Completing the square for an exponential well

(a) A particle in three dimensions has H = −∇² + V with V = −4e^(−r) (ħ²/2m = 1). E₀ is its lowest energy. Bound E₀ from below by factorizing H, and from above by a trial state.
(b) As in (a), with V = −60e^(−r).

Bounds are rounded outwards (lower ones down, upper ones up). Gaps, and the percentages by which bounds miss, come from the rounded numbers as printed.

(a) The ground state has no node, so work among s states. On u = rψ, with u(0) = 0, H acts as −u″ + Vu. Put z = 1 − e^(−r) ∈ (0, 1), so that z′ = 1 − z and V = 4z − 4.

For real W(r), integrating ‖u′ + Wu‖² by parts gives H = A†A + U, with A = d/dr + W and U = V + W′ − W² (it is enough to treat u that vanish near r = 0). As A†A ≥ 0, E₀ ≥ inf U, and a number lies under U if the difference can be written with no negative term.

With W = a/z + bz, U = −(a² + a)/z² + a/z − 2ab + b − 4 + (4 − b)z − b²z², and inf U is largest near a = −0.707 and b = 1.37. For W = 4z/3 − 2/(3z),
  W′ = 2/(3z²) − 2/(3z) + 4/3 − 4z/3 and W² = 4/(9z²) − 16/9 + 16z²/9
  U = 2/(9z²) − 2/(3z) − 8/9 + 8z/3 − 16z²/9
  z²(U + 4/9) = 2/9 − 2z/3 − 4z²/9 + 8z³/3 − 16z⁴/9 = (1 − z)(z − 1/2)²(8/9 + 16z/9) ≥ 0
so E₀ ≥ −4/9 > −0.4445.

Upper bound. The mean energy of any trial state is at least E₀. The state u = z e^(−ar) has ⟨zⁿ⁺¹⟩/⟨zⁿ⟩ = (n + 3)/(2a + n + 3), and kinetic energy a(a + 1). So ⟨H⟩ = a(a + 1) − 4 + 12/(2a + 3), which has a minimum near a = 0.364, and a = 1/3 gives E₀ ≤ 4/9 − 4 + 36/11 = −28/99 < −0.2828.

A more flexible state does better. Take u = (1 + 3z/2)φ with φ = z e^(−r/2), so that u′/φ = 1/z + 3/2 − 15z/4. Averaging over the normalized φ², ⟨zⁿ⁺¹⟩/⟨zⁿ⟩ = (n + 3)/(n + 4), so ⟨1/z²⟩ = 3, ⟨1/z⟩ = 3/2, ⟨z⟩ = 3/4, ⟨z²⟩ = 3/5 and ⟨z³⟩ = 1/2. Then
  norm = ⟨1 + 3z + 9z²/4⟩ = 1 + 9/4 + 27/20 = 23/5
  kinetic = ⟨1/z² + 3/z − 21/4 − 45z/4 + 225z²/16⟩ = 3 + 9/2 − 21/4 − 135/16 + 135/16 = 9/4
  potential = ⟨−4 − 8z + 3z² + 9z³⟩ = −4 − 6 + 9/5 + 9/2 = −37/10
and E₀ ≤ (9/4 − 37/10)/(23/5) = −29/92 < −0.3152.

So −0.4445 ≤ E₀ ≤ −0.3152, a gap of 41% of the binding energy. Numerically (uncertified) E₀ ≈ −0.31668. On the same scale the lower bound misses it by 40%, and the upper bounds −0.2828 and −0.3152 by 11% and 0.47%. In the numerical state, ⟨A†A⟩ makes up 35% of E₀ + 4/9 and ⟨U + 4/9⟩ the other 65%.

(b) Put z = 1 − e^(−r) ∈ (0, 1), so that z′ = 1 − z and V = 60z − 60.

With W = a/z, U = −(a² + a)/z² + a/z − 60 + 60z, and inf U is largest near a = −0.405. For W = −1/(2z),
  W′ = 1/(2z²) − 1/(2z) and W² = 1/(4z²)
  U = 1/(4z²) − 1/(2z) − 60 + 60z
  z²(U + 45) = 1/4 − z/2 − 15z² + 60z³ = 60z(z − 1/5)² + 9(z − 1/6)² + z/10 ≥ 0
so E₀ ≥ −45.

With W = a/z + bz, U = −(a² + a)/z² + a/z − 2ab + b − 60 + (60 − b)z − b²z², and inf U is largest near a = −0.691 and b = 6.49. For W = 19z/3 − 2/(3z),
  W′ = 2/(3z²) − 2/(3z) + 19/3 − 19z/3 and W² = 4/(9z²) − 76/9 + 361z²/9
  U = 2/(9z²) − 2/(3z) − 407/9 + 161z/3 − 361z²/9
  z²(U + 34) = 2/9 − 2z/3 − 101z²/9 + 161z³/3 − 361z⁴/9 = (z − 1/5)²[(1 − z)(112/45 + 361z/9) + 662/225] + 28/5625 + z/1125 ≥ 0
so E₀ ≥ −34.

Upper bound. The state u = z e^(−ar) has ⟨zⁿ⁺¹⟩/⟨zⁿ⟩ = (n + 3)/(2a + n + 3), and kinetic energy a(a + 1). So ⟨H⟩ = a(a + 1) − 60 + 180/(2a + 3), which has a minimum near a = 2.42, and a = 2 gives E₀ ≤ 6 − 60 + 180/7 = −198/7 < −28.28.

A more flexible state does better. Take u = (1 + 9z)φ with φ = z e^(−4r), so that u′/φ = 1/z + 13 − 54z. Averaging over the normalized φ², ⟨zⁿ⁺¹⟩/⟨zⁿ⟩ = (n + 3)/(n + 11), so ⟨1/z²⟩ = 45, ⟨1/z⟩ = 5, ⟨z⟩ = 3/11, ⟨z²⟩ = 1/11 and ⟨z³⟩ = 5/143. Then
  norm = ⟨1 + 18z + 81z²⟩ = 1 + 54/11 + 81/11 = 146/11
  kinetic = ⟨1/z² + 26/z + 61 − 1404z + 2916z²⟩ = 45 + 130 + 61 − 4212/11 + 2916/11 = 1300/11
  potential = ⟨−60 − 1020z − 3780z² + 4860z³⟩ = −60 − 3060/11 − 3780/11 + 24300/143 = −73200/143
and E₀ ≤ (1300/11 − 73200/143)/(146/11) = −28150/949 < −29.66.

So −34.00 ≤ E₀ ≤ −29.66, a gap of 15% of the binding energy. Numerically (uncertified) E₀ ≈ −29.767. On the same scale the lower bounds −45.00 and −34.00 miss it by 51% and 14%, and the upper bounds −28.28 and −29.66 by 5.0% and 0.36%. In the numerical state, and for the last W, ⟨A†A⟩ makes up 14% of E₀ + 34 and ⟨U + 34⟩ the other 86%.